The scattering length of the potential e^(−r) − r²e^(−3r) in the s wave, bounded by its Born series

In the continuum in three dimensions, H = −∇² + g v(r) (ħ = 1, mass ½), with v(r) = e^(−r) − r²e^(−3r). At zero energy and ℓ = 0 the radial function R approaches 1 − a/r. How tightly do N Born terms confine a at g = 40 and g = −1.25, and what changes with v multiplied by e^(−r)?

Bounds are rounded outwards (lower ones down, upper ones up), as is the limit on the eigenvalues x, but coefficients in formulas go to the nearest. Percentages, except shares of μ, come from the printed numbers.

Expand r R = Σ(−g)ⁿfₙ from the free solution f₀ = r. Later orders are bounded and solve −fₙ₊₁″ = v fₙ with fₙ₊₁(0) = 0. Then a = m₀g − m₁g² + m₂g³ − …, with mₙ = fₙ₊₁(∞).

v f₀ = r e^(−r) − r³e^(−3r)
f₁ = 154/81 − (2 + r)e^(−r) + (8/81 + 2r/9 + 2r²/9 + r³/9)e^(−3r)
m₀ = 154/81 ≈ 1.901235
v f₁ = 154e^(−r)/81 − (2 + r)e^(−2r) − 154r²e^(−3r)/81 + (8/81 + 2r/9 + 20r²/9 + 10r³/9)e^(−4r) − (8r²/81 + 2r³/9 + 2r⁴/9 + r⁵/9)e^(−6r)
f₂ = 51305/46656 − 154e^(−r)/81 + (3/4 + r/4)e^(−2r) + (308/2187 + 616r/2187 + 154r²/729)e^(−3r) − (473/5184 + 133r/576 + 35r²/144 + 5r³/72)e^(−4r) + (35/17496 + 53r/5832 + r²/54 + 19r³/972 + 11r⁴/972 + r⁵/324)e^(−6r)
m₁ = 51305/46656 ≈ 1.099644
m₂ ≈ 0.6914865, m₃ ≈ 0.4400162, m₄ ≈ 0.2805738, m₅ ≈ 0.1789742, m₆ ≈ 0.1141734

These are moments of a positive measure μ on the eigenvalues x of the Birman–Schwinger kernel K = √v (−∇²)⁻¹ √v, and a = ∫ g dμ/(1 + gx). Here Tr K = 25/27 ≈ 0.92593 and Tr K² = 29797/69984 ≈ 0.42577, which exceeds each x², so 0 < x < 1/1.53. For g > −1.53, Jensen's inequality for dμ shows that (154g/81)/(1 + 51305g/88704) is below a for repulsion and above it for attraction. For x dμ it gives a ≤ 154g/81 − (51305g²/46656)/(1 + 0.628827g). For (1 − 1.53x)dμ, whose mean is (m₁ − 1.53m₂)/(m₀ − 1.53m₁) ≈ 0.190466, it gives a ≥ 0.308754g/(1 + 0.190466g) + 1.59248g/(1 + 100g/153). With m₀m₂ − m₁² ≈ 0.10546, m₀m₃ − m₁m₂ ≈ 0.076185 and m₁m₃ − m₂² ≈ 0.0057078, the two-point Gauss rule sharpens the first formula to (154g/81 + 0.273812g²)/(1 + 0.722402g + 0.0541221g²). Decimals are shown rounded, while these formulas, the Born sums and the bounds use unrounded ones. The tables use such rules for N moments, fixing nodes at the ends of the range as needed (Radau, Lobatto), and gaps are relative to a as found by direct integration.

At g = 40 the series diverges, its radius being below m₀/m₁ ≈ 1.729:
N | Born sum | lower | upper | gap
1 | 76.05 | 2.80 | 76.1 | 1510%
2 | −1683 | 3.15 | 11.24 | 167%
3 | 42570 | 3.77 | 8.78 | 103%
4 | −1084000 | 4.41 | 7.77 | 69%
5 | 2.765×10⁷ | 4.45 | 5.22 | 16%
6 | −7.054×10⁸ | 4.780 | 5.18 | 8.3%
7 | 1.800×10¹⁰ | 4.785 | 4.872 | 1.8%
Direct integration (uncertified) gives 4.842, so the upper bound has 87% of the slack at N = 4.

At g = −1.25 the sector has no bound state, since 1.25 < 1.53:
N | Born sum | lower | upper | gap
1 | −2.377 | −13.0 | −2.3 | 99.6%
2 | −4.095 | −11.8 | −8.5 | 31%
3 | −5.445 | −11.39 | −10.40 | 9.2%
4 | −6.520 | −11.13 | −10.732 | 3.7%
5 | −7.376 | −10.793 | −10.74545 | 0.44%
6 | −8.059 | −10.7487 | −10.746067 | 0.025%
7 | −8.603 | −10.746131 | −10.74607914 | 0.00048%
Direct integration (uncertified) gives −10.74607943, so the four-term sum misses by 39% and the Gauss rule by 0.13%.

With v multiplied by e^(−r):
v f₀ = r e^(−2r) − r³e^(−4r)
f₁ = 29/128 − (1/4 + r/4)e^(−2r) + (3/128 + 9r/128 + 3r²/32 + r³/16)e^(−4r)
m₀ = 29/128 = 0.2265625
v f₁ = 29e^(−2r)/128 − (1/4 + r/4 + 29r²/128)e^(−4r) + (3/128 + 9r/128 + 11r²/32 + 5r³/16)e^(−6r) − (3r²/128 + 9r³/128 + 3r⁴/32 + r⁵/16)e^(−8r)
f₂ = 5368021/169869312 − 29e^(−2r)/512 + (471/16384 + 61r/2048 + 29r²/2048)e^(−4r) − (5/1296 + 175r/13824 + 7r²/384 + 5r³/576)e^(−6r) + (315/2097152 + 477r/524288 + 81r²/32768 + 57r³/16384 + 11r⁴/4096 + r⁵/1024)e^(−8r)
m₁ = 5368021/169869312 ≈ 0.03160089
m₂ ≈ 0.004822308, m₃ ≈ 0.0007457100
Now Tr K = 29/128 ≈ 0.22656 and Tr K² = 178477/7077888 ≈ 0.025216, so 0 < x < 1/6.2. For g > −6.2, 0.0467419g/(1 + 0.0555725g) + 0.179821g/(1 + 5g/31) ≤ a ≤ 29g/128 − 0.0316009g²/(1 + 0.152600g). At g = 40 that is 1.54 ≤ a ≤ 1.95, around the integrated 1.704, a gap of 24% instead of 103%. The Gauss rule (29g/128 + 0.00834064g²)/(1 + 0.176294g + 0.00330473g²) gives a ≥ 1.679. Numerically, the largest x is 1/6.448 instead of 1/1.568, and its share of μ 88% instead of 89%.